Matching powers in a factorization for a well with exponential walls

(a) A particle on the line has H = −d²/dx² + V with V = (1/4)e^(−4x) − e^(−3x) − (1/2)e^(−x) − (3/2)e^x + (5/2)e^(2x) (ħ²/2m = 1). E₀ is its lowest energy. Choose the factorization so as to cancel as much of V as possible. Does it give E₀ exactly?
(b) As in (a), with V = (1/4)e^(−4x) − (3/2)e^(−3x) + (5/4)e^(−2x) − (3/2)e^x + (5/2)e^(2x).
(c) As in (a), with V = (1/4)e^(−4x) − 2e^(−3x) + 3e^(−2x) + (1/2)e^(−x) − (3/2)e^x + (5/2)e^(2x).

Bounds are rounded outwards (lower ones down, upper ones up). Gaps and percentages come from the rounded numbers as printed.

(a) Put y = e^(−x) > 0, so that y′ = −y and V = y⁴/4 − y³ − y/2 − 3/(2y) + 5/(2y²).

For real W(x), integrating ‖ψ′ + Wψ‖² by parts gives H = A†A + U, with A = d/dx + W and U = V + W′ − W². As A†A ≥ 0, E₀ ≥ inf U, and a number lies under U if the difference can be written with no negative term. Take W = ay² + by + k + s/y, and cancel the coefficients in U of
  y⁴: 1/4 − a² = 0, take a = −1/2
  y³: −2ab − 1 = b − 1 = 0, so b = 1
  y²: −2ak − b² − 2a = k = 0, so k = 0
  y: −2as − 2bk − b − 1/2 = s − 3/2 = 0, so s = 3/2

With W = −y²/2 + y + 3/(2y),
  W′ = y² − y + 3/(2y) and W² = y⁴/4 − y³ + y² − 3y/2 + 3 + 9/(4y²)
  U = 1/(4y²) − 3
  y²(U + 3) = 1/4 ≥ 0
so E₀ ≥ −3, though not with equality, as U isn't constant.

It pays to cancel less. For W = −y²/2 + y + 23/(15y),
  W′ = y² − y + 23/(15y) and W² = y⁴/4 − y³ + y² − 23y/15 + 46/15 + 529/(225y²)
  U = y/30 − 46/15 + 1/(30y) + 67/(450y²)
  y²(U + 71/24) = y³/30 − 13y²/120 + y/30 + 67/450 = (y − 2)²(y/30 + 1/40) + 11/225 ≥ 0
so E₀ ≥ −71/24 > −2.959.

Upper bound. The mean energy of any trial state is at least E₀. Take ψ = φ = y^(9/2) e^(−2y), so that ψ′/φ = 2y − 9/2. Averaging over the normalized φ², ⟨yⁿ⁺¹⟩/⟨yⁿ⟩ = (n + 9)/4, so ⟨1/y²⟩ = 2/7, ⟨1/y⟩ = 1/2, ⟨y⟩ = 9/4, ⟨y²⟩ = 45/8, ⟨y³⟩ = 495/32 and ⟨y⁴⟩ = 1485/32. Then
  kinetic = ⟨4y² − 18y + 81/4⟩ = 45/2 − 81/2 + 81/4 = 9/4
  potential = ⟨y⁴/4 − y³ − y/2 − 3/(2y) + 5/(2y²)⟩ = 1485/128 − 495/32 − 9/8 − 3/4 + 5/7 = −4505/896
and E₀ ≤ 9/4 − 4505/896 = −2489/896 < −2.777.

So −2.959 ≤ E₀ ≤ −2.777, a gap of 3.3% of the zero-point energy (5.56). Numerically (uncertified) E₀ ≈ −2.9311. On the same scale the lower bounds −3.000 and −2.959 miss it by 1.2% and 0.50%, and the upper by 2.8%.

(b) Put y = e^(−x) > 0, so that y′ = −y and V = y⁴/4 − 3y³/2 + 5y²/4 − 3/(2y) + 5/(2y²).

Take W = ay² + by + k + s/y, and cancel the coefficients in U of
  y⁴: 1/4 − a² = 0, take a = −1/2
  y³: −2ab − 3/2 = b − 3/2 = 0, so b = 3/2
  y²: −2ak − b² − 2a + 5/4 = k = 0, so k = 0
  y: −2as − 2bk − b = s − 3/2 = 0, so s = 3/2

With W = −y²/2 + 3y/2 + 3/(2y),
  W′ = y² − 3y/2 + 3/(2y) and W² = y⁴/4 − 3y³/2 + 9y²/4 − 3y/2 + 9/2 + 9/(4y²)
  U = 1/(4y²) − 9/2
  y²(U + 9/2) = 1/4 ≥ 0
so E₀ ≥ −9/2 = −4.5, though not with equality, as U isn't constant.

It pays to cancel less. For W = −y²/2 + 3y/2 + 61/(40y),
  W′ = y² − 3y/2 + 61/(40y) and W² = y⁴/4 − 3y³/2 + 9y²/4 − 61y/40 + 183/40 + 3721/(1600y²)
  U = y/40 − 183/40 + 1/(40y) + 279/(1600y²)
  y²(U + 179/40) = y³/40 − y²/10 + y/40 + 279/1600 = (y − 5/2)²(y/40 + 27/1280) + (1/256)(y − 33/10)² ≥ 0
so E₀ ≥ −179/40 = −4.475.

Upper bound. Take ψ = φ = y⁶ e^(−2y), so that ψ′/φ = 2y − 6. Averaging over the normalized φ², ⟨yⁿ⁺¹⟩/⟨yⁿ⟩ = (n + 12)/4, so ⟨1/y²⟩ = 8/55, ⟨1/y⟩ = 4/11, ⟨y⟩ = 3, ⟨y²⟩ = 39/4, ⟨y³⟩ = 273/8 and ⟨y⁴⟩ = 4095/32. Then
  kinetic = ⟨4y² − 24y + 36⟩ = 39 − 72 + 36 = 3
  potential = ⟨y⁴/4 − 3y³/2 + 5y²/4 − 3/(2y) + 5/(2y²)⟩ = 4095/128 − 819/16 + 195/16 − 6/11 + 4/11 = −10123/1408
and E₀ ≤ 3 − 10123/1408 = −5899/1408 < −4.189.

So −4.475 ≤ E₀ ≤ −4.189, a gap of 3.6% of the zero-point energy (7.90). Numerically (uncertified) E₀ ≈ −4.4633. On the same scale the lower bounds −4.500 and −4.475 miss it by 0.46% and 0.15%, and the upper by 3.5%.

(c) Put y = e^(−x) > 0, so that y′ = −y and V = y⁴/4 − 2y³ + 3y² + y/2 − 3/(2y) + 5/(2y²).

Take W = ay² + by + k + s/y, and cancel the coefficients in U of
  y⁴: 1/4 − a² = 0, take a = −1/2
  y³: −2ab − 2 = b − 2 = 0, so b = 2
  y²: −2ak − b² − 2a + 3 = k = 0, so k = 0
  y: −2as − 2bk − b + 1/2 = s − 3/2 = 0, so s = 3/2

With W = −y²/2 + 2y + 3/(2y),
  W′ = y² − 2y + 3/(2y) and W² = y⁴/4 − 2y³ + 4y² − 3y/2 + 6 + 9/(4y²)
  U = 1/(4y²) − 6
  y²(U + 6) = 1/4 ≥ 0
so E₀ ≥ −6, though not with equality, as U isn't constant.

It pays to cancel less. For W = −y²/2 + 2y + 151/(100y),
  W′ = y² − 2y + 151/(100y) and W² = y⁴/4 − 2y³ + 4y² − 151y/100 + 151/25 + 22801/(10000y²)
  U = y/100 − 151/25 + 1/(100y) + 2199/(10000y²)
  y²(U + 1197/200) = y³/100 − 11y²/200 + y/100 + 2199/10000 = (1/100)y(y − 7/2)² + (3/200)(y − 15/4)² + 717/80000 ≥ 0
so E₀ ≥ −1197/200 = −5.985.

Upper bound. Take ψ = φ = y¹⁰ e^(−5y/2), so that ψ′/φ = 5y/2 − 10. Averaging over the normalized φ², ⟨yⁿ⁺¹⟩/⟨yⁿ⟩ = (n + 20)/5, so ⟨1/y²⟩ = 25/342, ⟨1/y⟩ = 5/19, ⟨y⟩ = 4, ⟨y²⟩ = 84/5, ⟨y³⟩ = 1848/25 and ⟨y⁴⟩ = 42504/125. Then
  kinetic = ⟨25y²/4 − 50y + 100⟩ = 105 − 200 + 100 = 5
  potential = ⟨y⁴/4 − 2y³ + 3y² + y/2 − 3/(2y) + 5/(2y²)⟩ = 10626/125 − 3696/25 + 252/5 + 2 − 15/38 + 125/684 = −910061/85500
and E₀ ≤ 5 − 910061/85500 < −5.643.

So −5.985 ≤ E₀ ≤ −5.643, a gap of 3.0% of the zero-point energy (11.3). Numerically (uncertified) E₀ ≈ −5.9801. On the same scale the lower bounds −6.000 and −5.985 miss it by 0.18% and 0.043%, and the upper by 3.0%.